He₄⁷⁺ as a kite: a two-sided bound from Temple's inequality, with the next level bounded by Sturmians

An electron moves around these fixed nuclei, with positions (x, y, z) in bohr:
  1: charge 2 at (1.26, 0, 0)
  2: charge 2 at (−0.9, 0, 0)
  3: charge 2 at (−0.18, 0.72, 0)
  4: charge 2 at (−0.18, −0.72, 0)
E is the ground-state energy. In atomic units, without the constant repulsion between the nuclei, H = −∇²/2 + V, where V is the sum over the nuclei of −(charge)/(distance from the nucleus). Write Δ for ∇².
A variational calculation with many Gaussians gives E ≈ −7.518 (computed). It guides the search, but the proof does not rely on it. The task is to bound E from both sides, without a basis set. Proved bounds are rounded outwards at each step, and the window comes from the printed bounds.

Let E₁ be the next level among states that are even in y and z, as the lowest one is. On these states (H − E)(H − E₁) ≥ 0, as no level lies between. For a trial state with mean ⟨H⟩ < E₁ and variance σ² = ⟨H²⟩ − ⟨H⟩², that gives
  ⟨H⟩ − σ²/(E₁ − ⟨H⟩) ≤ E ≤ ⟨H⟩ (Temple's inequality).
E₁ may be replaced by a proved lower bound that is still above ⟨H⟩, but not by a variational estimate, which is too high. So first bound E₁ from below.

Let T = (k² − ∇²)/2. By the Birman–Schwinger principle, H has as many levels below −k²/2 as −kT⁻¹V has eigenvalues above k. For one nucleus of charge Z, that operator's eigenvalues are Z/n, and its eigenfunctions are the Sturmians of shell n, which are hydrogen-like orbitals that all have the exponent k. Keep the shells n ≤ N on each nucleus, and raise its other eigenvalues to Z/(N + 1). In the inner product ⟨f|T|g⟩, that gives
  −kT⁻¹V ≤ C + F,
where the number C is the sum of Z/(N + 1) over the nuclei, and F is the sum of Z(1/n − 1/(N + 1)) times the projection on each shell that is kept. F has finite rank, so its eigenvalues are those of a small matrix of the Sturmians' overlaps. These are polynomials times exponentials, such as (1 + kR) exp(−kR) for two 1s Sturmians a distance R apart. If C plus F's second largest eigenvalue on these states is at most k, then E₁ ≥ −k²/2. Each step tries one more shell on each group of nuclei, up to N = 3, and keeps the best if it gains enough. Here are the smallest such k, rounded up, as shells are added, where N is listed for the groups of nuclei {1}, {2} and {3, 4}:
  N | size of the matrix | C | k | F's two largest eigenvalues | −k²/2, rounded down
  1, 1, 1 | 3 | 4.000 | 5.01 | 1.056, 1.000 | −12.56
  2, 1, 1 | 5 | 3.667 | 4.74 | 1.333, 1.071 | −11.24
  1, 2, 1 | 5 | 3.667 | 4.69 | 1.353, 1.019 | −11.00
  1, 1, 2 | 6 | 3.333 | 4.36 | 1.391, 1.022 | −9.51 (kept)
  2, 1, 2 | 8 | 3.000 | 4.34 | 1.398, 1.331 | −9.42
  1, 2, 2 | 8 | 3.000 | 4.25 | 1.544, 1.250 | −9.04
  1, 1, 3 | 12 | 3.000 | 4.16 | 1.611, 1.158 | −8.66 (kept)
  2, 1, 3 | 14 | 2.667 | 4.03 | 1.643, 1.355 | −8.13 (kept)
  1, 2, 3 | 14 | 2.667 | 4.03 | 1.809, 1.362 | −8.13
  3, 1, 3 | 18 | 2.500 | 4.02 | 1.671, 1.514 | −8.09
  2, 2, 3 | 16 | 2.333 | 3.74 | 1.917, 1.397 | −7.00 (kept)
  3, 2, 3 | 20 | 2.167 | 3.71 | 1.957, 1.543 | −6.89
  2, 3, 3 | 20 | 2.167 | 3.66 | 2.095, 1.487 | −6.70 (kept)
  3, 3, 3 | 24 | 2.000 | 3.59 | 2.158, 1.583 | −6.45 (kept)
At k = 3.59, the condition was verified in interval arithmetic, which proves E₁ ≥ −6.45.

Terms that are alike share a coefficient, and are written as sums:
  Σ is over all the nuclei
  Σ_B is over nucleus 2
  Σ_K is over the pairs (2, 3) and (2, 4), 1.0 apart
  Σ_L is over the pair (3, 4), 1.4 apart
  Σ_M is over the pairs (1, 3) and (1, 4), 1.6 apart
  Σ_N is over the pair (1, 2), 2.2 apart
  Σ_T is over the triple (2, 3, 4)
  Σ_U is over the triple (1, 3, 4)
Inside a sum, a, b and d are the electron's distances from the first, second and third nucleus. So |∇a| = 1 and Δa = 2/a, and c = ∇a·∇b is the cosine of the angle between the directions to the two nuclei. Also r² = x² + y² + z².

Now take ψ = P, with P a combination of Slater-like functions, so that Hψ = VP − ΔP/2. The variance is the mean square of Hψ/ψ − ⟨H⟩, the deviation of the local energy. The tables of regions show where that is large, but do not steer the search. Each round scans a fixed list of functions, with exponents and constants sized from the variational calculation, skipping any that are nearly combinations of those in use. Of the candidates that do not raise ⟨H⟩ too far, it keeps the one that gives the least σ². The others shown are sampled afterwards, favouring a low σ² or ⟨H⟩ but leaving out near-ties with the one kept. These rounds are only computed, and the last state is then treated rigorously.

Using the computed E, draw an exponent at random near 0.9√(−2E), and round it. Start with equal orbitals on all the nuclei, P = Σ(exp(−3.6a)).
Then ⟨H⟩ ≈ −6.354 and σ² ≈ 26. As ⟨H⟩ is above −6.45, this gives no lower bound yet.

Round 1. The variance comes from these regions:
  region | probability | share of σ² | mean deviation there
  within 0.3 of nucleus 1 | 7% | 27% | 6
  within 0.3 of nucleus 2 | 9% | 18% | 3
  within 0.3 of nucleus 3 or 4 | 16% | 40% | 4
  in between | 66% | 15% | −1.9
  over 1 from every nucleus | 2% | under 0.5% | −2.2
Some of the candidates have these Laplacians:
  f = Σ_N(b² exp(−3.6a)), Δf = Σ_N((6 − 7.2b²/a + 12.96b² − 14.4bc) exp(−3.6a)).
  f = Σ_K((b² − a²) exp(−10b)), Δf = Σ_K((20a²/b − 60b − 100a² + 40ac + 100b²) exp(−10b)).
  f = Σ_K((a + b) exp(−1.8a − 1.8b)), Δf = Σ_K((2/a − 3.6(a + b)/a + 2/b − 3.6(a + b)/b − 7.2(1 + c) + 6.48(1 + c)(a + b)) exp(−1.8a − 1.8b)).
With the coefficients that minimize σ² for each of the 90 candidates, the results include:
  function | its coefficient | ⟨H⟩ | σ²
  Σ_N(b² exp(−3.6a)) | −0.18 | −6.68 | 23.8
  Σ_K((b² − a²) exp(−10b)) | 0.24 | −6.47 | 17.6
  Σ_T(exp(−1.2a − 1.2b − 1.2d)) | 27 | −7.41 | 1.03
  Σ_K((a + b) exp(−1.8a − 1.8b)) | 5.7 | −7.40 | 0.970
Keep Σ_K((a + b) exp(−1.8a − 1.8b)). Rounded, P = Σ(exp(−3.6a)) + 6 Σ_K((a + b) exp(−1.8a − 1.8b)).
Then ⟨H⟩ ≈ −7.40 and σ² ≈ 0.97. Temple's correction is about 0.97/0.95 ≈ 1.0.

Round 2. The variance comes from these regions:
  region | probability | share of σ² | mean deviation there
  within 0.3 of nucleus 1 | under 0.5% | 33% | 5
  within 0.3 of nucleus 2 | 7% | 18% | −1.1
  within 0.3 of nucleus 3 or 4 | 7% | 8% | −0.8
  in between | 79% | 36% | 0.1
  over 1 from every nucleus | 7% | 5% | 0.7
Some of the candidates have these Laplacians:
  f = Σ_K(exp(−0.72a − 2.88b)), Δf = Σ_K((−1.44/a − 5.76/b + 0.5184(17 + 8c)) exp(−0.72a − 2.88b)).
  f = Σ_N(b exp(−3.6a)), Δf = Σ_N((2/b − 7.2b/a + 12.96b − 7.2c) exp(−3.6a)).
  f = Σ_L(b² exp(−3.6a) + a² exp(−3.6b)), Δf = Σ_L((6 − 7.2b²/a + 12.96b² − 14.4bc) exp(−3.6a) + (6 − 7.2a²/b + 12.96a² − 14.4ac) exp(−3.6b)).
  f = Σ_M(ab exp(−1.8a − 1.8b)), Δf = Σ_M((2a/b + 2b/a − 3.6a(2 + c) − 3.6b(2 + c) + 2c + 6.48ab(1 + c)) exp(−1.8a − 1.8b)).
  f = Σ_L(exp(−1.8a − 1.8b)), Δf = Σ_L((−3.6/a − 3.6/b + 6.48(1 + c)) exp(−1.8a − 1.8b)).
  f = Σ_K(ab exp(−1.8a − 1.8b)), Δf = Σ_K((2a/b + 2b/a − 3.6a(2 + c) − 3.6b(2 + c) + 2c + 6.48ab(1 + c)) exp(−1.8a − 1.8b)).
With the coefficients that minimize σ² for each of the 89 candidates, the results include:
  function | its coefficient | ⟨H⟩ | σ²
  Σ_K(exp(−0.72a − 2.88b)) | 1.7 | −7.426 | 0.842
  Σ_N(b exp(−3.6a)) | −0.42 | −7.425 | 0.514
  Σ_L(b² exp(−3.6a) + a² exp(−3.6b)) | no gain (meaning under about 1%)
  Σ_M(ab exp(−1.8a − 1.8b)) | 3.7 | −7.389 | 0.694
  Σ_L(exp(−1.8a − 1.8b)) | 11 | −7.469 | 0.687
  Σ_K(ab exp(−1.8a − 1.8b)) | −20 | −7.424 | 0.429
Keep Σ_K(ab exp(−1.8a − 1.8b)). Rounded, P = Σ(exp(−3.6a)) + 24 Σ_K((a + b) exp(−1.8a − 1.8b)) − 20 Σ_K(ab exp(−1.8a − 1.8b)).
Then ⟨H⟩ ≈ −7.43 and σ² ≈ 0.43. Temple's correction is about 0.43/0.98 ≈ 0.44.

Round 3. The variance comes from these regions:
  region | probability | share of σ² | mean deviation there
  within 0.3 of nucleus 1 | under 0.5% | 13% | 5
  within 0.3 of nucleus 2 | 10% | 7% | 0.1
  within 0.3 of nucleus 3 or 4 | 7% | 8% | −0.4
  in between | 80% | 63% | within ±0.05
  over 1 from every nucleus | 3% | 9% | −0.7
Some of the candidates have these Laplacians:
  f = Σ_N(ab exp(−1.8a − 1.8b)), Δf = Σ_N((2a/b + 2b/a − 3.6a(2 + c) − 3.6b(2 + c) + 2c + 6.48ab(1 + c)) exp(−1.8a − 1.8b)).
  f = x exp(−6√(0.3 + r²)), Δf = (36r²x/(0.3 + r²) + 6r²x/((0.3 + r²)√(0.3 + r²)) − 30x/√(0.3 + r²)) exp(−6√(0.3 + r²)).
With the coefficients that minimize σ² for each of the 88 candidates, the results include:
  function | its coefficient | ⟨H⟩ | σ²
  Σ_N(ab exp(−1.8a − 1.8b)) | 26 | −7.486 | 0.231
  Σ_U((a + b + d) exp(−1.2a − 1.2b − 1.2d)) | 10 | −7.495 | 0.173
  Σ_L(b² exp(−3.6a) + a² exp(−3.6b)) | no gain
  x exp(−6√(0.3 + r²)) | no gain
Keep Σ_U((a + b + d) exp(−1.2a − 1.2b − 1.2d)). Rounded, P = Σ(exp(−3.6a)) + 17 Σ_K((a + b) exp(−1.8a − 1.8b)) − 16 Σ_K(ab exp(−1.8a − 1.8b)) + 10 Σ_U((a + b + d) exp(−1.2a − 1.2b − 1.2d)).
Then ⟨H⟩ ≈ −7.50 and σ² ≈ 0.18. Temple's correction is about 0.18/1.1 ≈ 0.16.

Round 4. The variance comes from these regions:
  region | probability | share of σ² | mean deviation there
  within 0.3 of nucleus 1 | under 0.5% | 12% | 1.5
  within 0.3 of nucleus 2 | 8% | 7% | 0.09
  within 0.3 of nucleus 3 or 4 | 8% | 19% | −0.4
  in between | 80% | 50% | 0.04
  over 1 from every nucleus | 4% | 12% | −0.3
Some of the candidates have these Laplacians:
  f = Σ_L((a² − b²) exp(−6a) + (b² − a²) exp(−6b)), Δf = Σ_L((−36a + 12b²/a + 36a² − 36b² + 24bc) exp(−6a) + (12a²/b − 36b − 36a² + 24ac + 36b²) exp(−6b)).
  f = Σ_L(exp(−3.6a − 1.8b) + exp(−1.8a − 3.6b)), Δf = Σ_L((−7.2/a − 3.6/b + 3.24(5 + 4c)) exp(−3.6a − 1.8b) + (−3.6/a − 7.2/b + 3.24(5 + 4c)) exp(−1.8a − 3.6b)).
  f = Σ_K(b² exp(−3.6a)), Δf = Σ_K((6 − 7.2b²/a + 12.96b² − 14.4bc) exp(−3.6a)).
  f = Σ_K(exp(−1.8a − 1.8b)/(a + b)), Δf = Σ_K((−3.6/(a(a + b)) − 3.6/(b(a + b)) + 6.48(1 + c)/(a + b) − 2/(a(a + b)²) − 2/(b(a + b)²) + 7.2(1 + c)/(a + b)² + 4(1 + c)/(a + b)³) exp(−1.8a − 1.8b)).
  f = Σ_N(exp(−2.88a − 0.72b)), Δf = Σ_N((−5.76/a − 1.44/b + 0.5184(17 + 8c)) exp(−2.88a − 0.72b)).
With the coefficients that minimize σ² for each of the 87 candidates, the results include:
  function | its coefficient | ⟨H⟩ | σ²
  Σ_L((a² − b²) exp(−6a) + (b² − a²) exp(−6b)) | −0.096 | −7.497 | 0.162
  Σ_L(exp(−3.6a − 1.8b) + exp(−1.8a − 3.6b)) | 9.0 | −7.504 | 0.114
  Σ_K(b² exp(−3.6a)) | −0.10 | −7.495 | 0.169
  Σ_K(exp(−1.8a − 1.8b)/(a + b)) | 3.2 | −7.501 | 0.100
  Σ_N(exp(−2.88a − 0.72b)) | −3.6 | −7.506 | 0.132
Keep Σ_K(exp(−1.8a − 1.8b)/(a + b)). Rounded, P = Σ(exp(−3.6a)) + 15 Σ_K((a + b) exp(−1.8a − 1.8b)) − 13 Σ_K(ab exp(−1.8a − 1.8b)) + 10 Σ_U((a + b + d) exp(−1.2a − 1.2b − 1.2d)) + 3 Σ_K(exp(−1.8a − 1.8b)/(a + b)).
Then ⟨H⟩ ≈ −7.501 and σ² ≈ 0.10. Temple's correction is about 0.10/1.1 ≈ 0.091.

Round 5. The variance comes from these regions:
  region | probability | share of σ² | mean deviation there
  within 0.3 of nucleus 1 | under 0.5% | 19% | 1.4
  within 0.3 of nucleus 2 | 8% | 2% | 0.15
  within 0.3 of nucleus 3 or 4 | 8% | 18% | −0.36
  in between | 80% | 49% | 0.02
  over 1 from every nucleus | 4% | 12% | −0.2
Some of the candidates have these Laplacians:
  f = Σ_L(exp(−0.72a − 2.88b) + exp(−2.88a − 0.72b)), Δf = Σ_L((−1.44/a − 5.76/b + 0.5184(17 + 8c)) exp(−0.72a − 2.88b) + (−5.76/a − 1.44/b + 0.5184(17 + 8c)) exp(−2.88a − 0.72b)).
  f = Σ_B(exp(−10a)), Δf = Σ_B((100 − 20/a) exp(−10a)).
  f = Σ_M(a exp(−3.6b)), Δf = Σ_M((2/a − 7.2a/b + 12.96a − 7.2c) exp(−3.6b)).
  f = Σ_B(a² exp(−6a)), Δf = Σ_B((6 − 36a + 36a²) exp(−6a)).
With the coefficients that minimize σ² for each of the 86 candidates, the results include:
  function | its coefficient | ⟨H⟩ | σ²
  Σ_L(exp(−0.72a − 2.88b) + exp(−2.88a − 0.72b)) | 3.2 | −7.5099 | 0.0558
  Σ_B(exp(−10a)) | no gain
  Σ_M(a exp(−3.6b)) | 0.34 | −7.5050 | 0.0822
  Σ_L(exp(−3.6a − 1.8b) + exp(−1.8a − 3.6b)) | 7.2 | −7.5077 | 0.0634
  Σ_B(a² exp(−6a)) | no gain
  Σ_N(exp(−2.88a − 0.72b)) | −3.7 | −7.5105 | 0.0623
Keep Σ_L(exp(−0.72a − 2.88b) + exp(−2.88a − 0.72b)). Rounded, P = Σ(exp(−3.6a)) + 19 Σ_K((a + b) exp(−1.8a − 1.8b)) − 17 Σ_K(ab exp(−1.8a − 1.8b)) + 13 Σ_U((a + b + d) exp(−1.2a − 1.2b − 1.2d)) + 3.9 Σ_K(exp(−1.8a − 1.8b)/(a + b)) + 3 Σ_L(exp(−0.72a − 2.88b) + exp(−2.88a − 0.72b)).
Then ⟨H⟩ ≈ −7.509 and σ² ≈ 0.057. Temple's correction is about 0.057/1.1 ≈ 0.052.
One more round still finds a gain, but only five rounds were planned, so stop here.

For the last state kept, integration with interval arithmetic on boxes, with separate bounds at the nuclei and far away, gives −7.5110 ≤ ⟨H⟩ ≤ −7.5064 and σ² ≤ 0.0579. Temple's correction is at most 0.0579/1.05 ≤ 0.0552, which proves −7.5662 ≤ E ≤ −7.5064, a window of 0.060.